Two coupled potential curves

(a) A particle on the line with two internal states has H = −d²/dx² + [[V₁, C], [C, V₂]] (ħ²/2m = 1), with V₁ = 4x² + 4x, V₂ = x² − 6x + 1 and C = 3. Enclose its lowest energy E₀.
(b) As in (a), with C = 5.

Bounds are rounded outwards (lower ones down, upper ones up). Gaps and percentages come from the rounded numbers as printed.

(a) Each channel obeys −d²/dx² ≥ W′ − W² with a W of its own. So with Uᵢ = Vᵢ + Wᵢ′ − Wᵢ², H ≥ E if U₁ > E and (U₁ − E)(U₂ − E) ≥ C² everywhere.

The uncoupled oscillators' W₁ = 2x + 1 and W₂ = x − 3 give the constants 1 and −7, so E₀ ≥ −3 − √(4² + 9) = −8.

Take W₁ = W₂ = 2x/3 − 2, and E = −38/5. Then
  U₁ − E = 32x²/9 + 20x/3 + 64/15 = (32/9)(x + 15/16)² + 137/120
  U₂ − E = 5x²/9 − 10x/3 + 79/15
  (U₁ − E)(U₂ − E) − C² = 160x⁴/81 − 220x³/27 − 152x²/135 + 188x/9 + 3031/225 = (160/81)(x² − 33x/16 − 5/2)² + (1127/3240)(x + 120/161)² + 43417/46575
so E₀ ≥ −38/5 = −7.6.

Upper bound. Put exp(−a(x − bᵢ)²/2) in channel i, with overlap exp(−a(b₁ − b₂)²/4). For a = 1, b₁ = 5/2 and b₂ = 3, the channels' energies are 1/2 + 2 + 35 = 75/2 and 1/2 + 1/2 − 8 = −7, and their coupling is 3e^(−1/16). So E₀ ≤ 61/4 − √((89/4)² + 9e^(−1/8)) < −7.1777.

So −7.6000 ≤ E₀ ≤ −7.1777, a gap of 43% of the height above the lower adiabatic curve's minimum (0.981). Numerically (uncertified) E₀ ≈ −7.18125. On the same scale the lower bounds −8.0000 and −7.6000 miss it by 83% and 43%, and the upper by 0.36%.

(b) The uncoupled oscillators' W₁ = 2x + 1 and W₂ = x − 3 give the constants 1 and −7, so E₀ ≥ −3 − √(4² + 25) = −3 − √41 > −9.404.

Take W₁ = W₂ = 2x/3 − 5/3, and E = −8. Then
  U₁ − E = 32x²/9 + 56x/9 + 53/9 = (32/9)(x + 7/8)² + 19/6
  U₂ − E = 5x²/9 − 34x/9 + 62/9
  (U₁ − E)(U₂ − E) − C² = 160x⁴/81 − 808x³/81 + 115x²/27 + 1670x/81 + 1261/81 = (160/81)(x² − 101x/40 − 11/5)² + (289/810)(x − 538/289)² + 111683/23409
so E₀ ≥ −8.

For a = 1, b₁ = 9/4 and b₂ = 11/4, the channels' energies are 1/2 + 2 + 117/4 = 127/4 and 1/2 + 1/2 − 127/16 = −111/16, and their coupling is 5e^(−1/16). So E₀ ≤ 397/32 − √((619/32)² + 25e^(−1/8)) < −7.499.

So −8.000 ≤ E₀ ≤ −7.499, a gap of 53% of the height above the lower adiabatic curve's minimum (0.942). Numerically (uncertified) E₀ ≈ −7.5143. On the same scale the lower bounds −9.404 and −8.000 miss it by 201% and 52%, and the upper by 1.6%.